A moment bootstrap for the t–J model on the square lattice at n = 1/2

Spin-½ electrons move on an infinite two-dimensional lattice, and the operators c are projected so that no site is doubly occupied. The bond vectors, in the lattice basis, are (1,0), (0,1). Each site has four bonds.

  H = Σ_bonds [−t T_ij + J(S_i·S_j − (1/4) n_i n_j)],

with T_ij = Σ_σ (c†_iσ c_jσ + h.c.), n_i = n_i↑ + n_i↓ and S_i the spin at i. Here t = 1 and J = 0.3. There are n = 1/2 electrons per site, and e is the ground-state energy per site. Which families of operators raise the lower bound on e most?

Bounds on e are rounded outwards (lower ones down, upper ones up), and a tiny safety margin can shift even round values. Gaps and percentages come from the rounded bounds.

For any operators O_a, the matrix ⟨O_a† O_b⟩ is positive semidefinite. The expectation values (moments) of a ground state averaged over the symmetries of H obey this. So the least energy of all symmetric moments that do, and that have the given density, is a lower bound, which a sum of squares certifies. Sites are named by position, so 10 is the site at (1,0). The equation of motion
  [c↑(11), H] = −[c↑(01) + c↑(10) + c↑(12) + c↑(21)] − 0.075 [n(01) + n(10) + n(12) + n(21)] c↑(11) + 0.15([S(01) + S(10) + S(12) + S(21)]·σ c(11))↑ + 0.5 n(11) [c↑(01) + c↑(10) + c↑(12) + c↑(21)] − (S(11)·σ [c(01) + c(10) + c(12) + c(21)])↑
suggests which O to try, with σ the Pauli matrices.

Positive density matrices on single bonds, kept throughout, give e ≥ −2.0001. At that optimum the amplitudes g = ⟨c†_i↑ c_j↑⟩ around a site have Σg² = 4 × 0.250² ≈ 0.250, above Pauli's limit ⟨n↑⟩(1 − ⟨n↑⟩) = 0.250 × 0.750 ≈ 0.188. Operators are taken from windows: those of radius 0 to 3, counted in bonds, around the sites 00 01 10 hold 3, 10, 21 and 36 sites. Taking as O every c_i and c†_i in the largest window gives −1.2890. That optimum has Σg² = 4 × 0.1454² ≈ 0.085. The site is empty, spin up or spin down with probabilities 0.500, 0.250 and 0.250, and Cauchy–Schwarz limits Σg² to 0.500 × 0.250 ≈ 0.125. With windows of radius 0, 1, 2 and 3 this bound is −2.0001, −1.3770, −1.3160 and −1.2890.

Upper bounds come from trial states. Uncorrelated sites, filled at random, have energy −0.0375. A Fermi sea with one fixed spin direction on each site (a net spin of 0.25 per site) gives e ≤ −0.8105. Separate strips holding 7/8 of the bonds, in matrix-product states of bond dimension 120, give e ≤ −0.8953. A gap is the distance from a lower bound to −0.8953, relative to the energy −0.0375 + 0.8953 = 0.8578 gained over the uncorrelated sites.

Each round now tries every remaining family and keeps the best. One-site operators fill the window of radius 3, and the others that of radius 2, which has 30 bonds. Here a pair i, j is a bond; a triple i, j, k is any three connected sites; l is two bonds from i; ñ_i = n_i − 2/3. Adjoints and all spin components are included. The 5-site ρ is the density matrix of the sites 00 01 02 10 11. Trials above a size limit were skipped. Each entry is the rise of the rounded lower bound, in percent of the distance 0.3937 from −1.2890 to the upper bound, and 0 stands for anything under 0.05.
family | new moments at first | round 1 | round 2 | round 3
{n_i, S_i, c†_i c_j} | 199 | 13.5 | 0.2 | 0.4
c_i c_j | 54 | 0 | 0 | 0
ñ_i c_j | 133 | 23.7 | 0.4 | 1.3
S_i c_j | 211 | 58.6 | kept | kept
S_i S_j | 78 | 0 | 0 | 0
c_i c_j c_k | 633 | 0 | 0 | not tried
S_i c_l | 507 | 5.0 | 3.4 | kept
5-site ρ | 454 | 32.0 | 0.8 | 0.7
Once S_i c_l is in, the gain from ñ_i c_j grows from 0.4% to 1.3%. Most of what 5-site ρ offered in round 1 is also supplied by S_i c_j. Most of what ñ_i c_j offered in round 1 is also supplied by S_i c_j.

In the ladder each row adds to those above it. The last columns are some uncertified means at one optimum. Sums and limits use their unrounded values.
added | moments | largest matrix | seconds for this solve alone | lower bound | gap | T_ij | S_i·S_j | n_i n_j | Σg² | its Cauchy–Schwarz limit
bonds only | 4 | 2 | <0.1 | −2.0001 | 129% | 1.000 | 0.000 | 0.000 | 0.250 | 0.125
c_i | 26 | 36 | <0.1 | −1.2890 | 46% | 0.582 | −0.157 | 0.209 | 0.085 | 0.125
S_i c_j | 237 | 96 | 0.7 | −1.0582 | 19% | 0.501 | −0.050 | 0.169 | 0.063 | 0.125
S_i c_l | 1123 | 194 | 16 | −1.0448 | 17% | 0.494 | −0.047 | 0.191 | 0.061 | 0.125
ñ_i c_j | 1564 | 254 | 26 | −1.0397 | 17% | 0.489 | −0.052 | 0.198 | 0.060 | 0.125

From the bound −1.0397 after round 3, leaving out c_i costs 0.2663; S_i c_j costs 0.1516; S_i c_l costs 0.0169; ñ_i c_j costs 0.0051.

The gap 0.1444 of the best bound splits among the terms of H by the difference of their uncertified means:
term | coefficient per site | mean in the bound | in the best trial state | part of the gap
T_ij | −2 | 0.4893 | 0.4186 | 0.141
S_i·S_j | 0.6 | −0.0525 | −0.0458 | 0.004
n_i n_j | −0.15 | 0.1976 | 0.2042 | −0.001

Result: −1.0397 ≤ e ≤ −0.8953, a gap of 17%. The best mean-field energy found, −0.8105, is too high by 0.0848 to 0.2292.